Density-matrix conditions for a C₁₂H₁₀ non-Kekulé diradical with one pentagon and one hexagon in the extended Hubbard model

The molecule is C₁₂H₁₀, with the SMILES [CH2]C(=C)C1=Cc2ccccc2[CH]1. Its 12 carbons, numbered in that order, have one π orbital each, and the 13 bonds are 1–2–3, 4–5–…–12, 2–4, 4–12 and 6–11. The Hamiltonian is H = −t Σ hᵢⱼ + U Σ nᵢ↑nᵢ↓ + V Σ (nᵢ − 1)(nⱼ − 1), where hᵢⱼ = Σσ (c†ᵢσ cⱼσ + h.c.) hops along a bond. Here t = 1, U = 4 and V = 1.5 on the bonds, so energies are in units of t.

We bound E₀, the lowest energy of this finite lattice model with 12 π electrons and any spin, by minimizing ⟨H⟩ under conditions that every two-electron density matrix obeys. The dual solutions are verified in interval arithmetic.

Bounds are rounded outwards (lower ones down, upper ones up, after a tiny safety margin that can shift even round values). Gaps, gains and their percentages come from the printed numbers.

The Hückel levels are −2.394, −1.855, −1.335, −1.194, −0.610, −0.295, 0, 0.824, 1.289, 1.295, 2.081 and 2.194, so 12 free electrons close a shell below a gap of 0.295. The best determinant found, which breaks spin symmetry with |n↑ − n↓| up to 0.79, gives E₀ ≤ −7.855 and a Lanczos vector of spin 0 over 853,776 determinants gives E₀ ≤ −9.067, a correlation energy of 1.212.

Averaged over spin rotations and the four permutations of the atoms that preserve H, the one- and two-electron density matrices have 2085 distinct entries, which fix ⟨H⟩ and are tied by ⟨Σnᵢ⟩ = 12 and ⟨c†c(Σnᵢ − 12)⟩ = 0. Condition D asks for ⟨A†A⟩ ≥ 0 for every combination A of products cc, which gives blocks of 78 singlet and 66 triplet pairs. Alone, it lets all 66 electron pairs take the ground state of two electrons with the one-body terms divided by 11, after the products of charges are expanded. That energy is at least −1.0913 for a singlet and −1.0897 for a triplet, so E₀ ≥ 19.5 + 66×(−1.0913) = −52.5258. This puts 6.64 electrons in one orbital.

Q does the same for c†c†, and G for c†c less a constant, with 144 charge and 144 spin operators. T1 and T2 ask for ⟨A†A + AA†⟩ ≥ 0 with A made of ccc or of c†cc, in which three-electron terms cancel. Here their terms lie on at most two atoms or on one of the 18 connected triples. Symmetry splits the blocks further.

conditions | largest block | seconds | E₀ ≥ | gap/correlation energy
DQ | 39 | 3.6 | −19.501 | 861%
DG | 66 | 16 | −9.670 | 50%
DQG | 66 | 18 | −9.626 | 46%
DQG + T1 | 77 | 23 | −9.532 | 38%
DQG + T2 terms within a bond | 66 | 18 | −9.626 | 46%
DQG + T2 terms on any two atoms | 184 | 25 | −9.560 | 41%
DQG + T1 + T2 | 238 | 44 | −9.441 | 31%

The optima found violate the missing conditions by these lowest eigenvalues, for A with a unit vector of coefficients over distinct products of spin orbitals.

optimum | Q (singlet, triplet) | G (charge, spin) | T1 (spin ½, 3/2) | T2 (spin ½, 3/2)
D | −4.9, −4.9 | −29, −33 | −4.8, −2.0 | −24, −24
DQ | imposed | −1.5, −1.5 | −0.50, −0.39 | −1.5, −1.5
DG | −0.098, −0.015 | imposed | −0.045, −0.030 | −0.060, −0.028
DQG | imposed | imposed | −0.016, −0.028 | −0.024, −0.026
DQG + T1 | imposed | imposed | imposed | −0.013, −0.017

A most violated T2 operator at the DQG optimum has 0%, 5% and 95% of its weight on one, two and three atoms. Of the 0.185 that T1 and T2 gain together, T1 alone brings 51% and T2 within bonds 0%. Taking one block out of DQG lowers its unrounded bound by 9.875 for G's charge block, 0.319 for G's spin block, 0.038 for Q's singlets, 0.031 for D's singlets, 0.024 for D's triplets and 0.006 for Q's triplets. Some of the uncertified optimal moments compare with the symmetry-averaged trial state's as follows.

moment | DQ | DQG | all five | trial state
⟨n₁⟩ | 1.000 | 0.997 | 1.003 | 1.009
⟨n₂⟩ | 1.000 | 0.983 | 0.992 | 0.991
⟨n₄⟩ | 1.000 | 1.048 | 1.028 | 1.050
⟨n₅⟩ | 1.000 | 0.981 | 0.987 | 0.963
⟨n₆⟩ | 1.000 | 1.025 | 1.017 | 1.020
⟨n₁↑n₁↓⟩ | 0.000 | 0.079 | 0.081 | 0.087
⟨n₂↑n₂↓⟩ | 0.000 | 0.155 | 0.163 | 0.162
⟨n₄↑n₄↓⟩ | 0.000 | 0.181 | 0.183 | 0.203
⟨n₅↑n₅↓⟩ | 0.000 | 0.106 | 0.119 | 0.108
⟨n₆↑n₆↓⟩ | 0.000 | 0.178 | 0.187 | 0.197
⟨h₁₂⟩ | 0.000 | 1.141 | 1.113 | 1.144
⟨h₂₄⟩ | 0.000 | 0.681 | 0.729 | 0.642
⟨h₄₅⟩ | 0.000 | 1.068 | 1.065 | 1.120
⟨h₅₆⟩ | 0.000 | 0.863 | 0.884 | 0.716
⟨h₆₇⟩ | 0.000 | 1.091 | 1.095 | 1.170
⟨S₁·S₂⟩ | 0.000 | −0.327 | −0.303 | −0.305
⟨S₂·S₄⟩ | 0.000 | −0.121 | −0.128 | −0.094
⟨S₄·S₅⟩ | 0.000 | −0.265 | −0.249 | −0.258
⟨S₅·S₆⟩ | 0.000 | −0.187 | −0.177 | −0.093
natural occupation 5 | 1.000 | 1.725 | 1.661 | 1.789
natural occupation 6 | 1.000 | 1.118 | 1.146 | 1.018
natural occupation 7 | 1.000 | 0.970 | 0.997 | 1.000
natural occupation 8 | 1.000 | 0.191 | 0.204 | 0.199

As the electron number N varies, the first three rungs give these lower bounds.

N | best determinant | trial spin | E₀ ≤ | DQ | DG | DQG | last gap/correlation energy
10 | −9.692 | 0 | −10.988 | −17.834 | −11.743 | −11.703 | 55%
11 | −9.048 | 1/2 | −10.137 | −18.859 | −11.065 | −11.020 | 81%
12 | −7.855 | 0 | −9.067 | −19.501 | −9.670 | −9.626 | 46%
13 | −5.429 | 1/2 | −6.735 | −14.860 | −7.481 | −7.323 | 45%
14 | −2.129 | 0 | −3.501 | −9.837 | −4.475 | −4.074 | 42%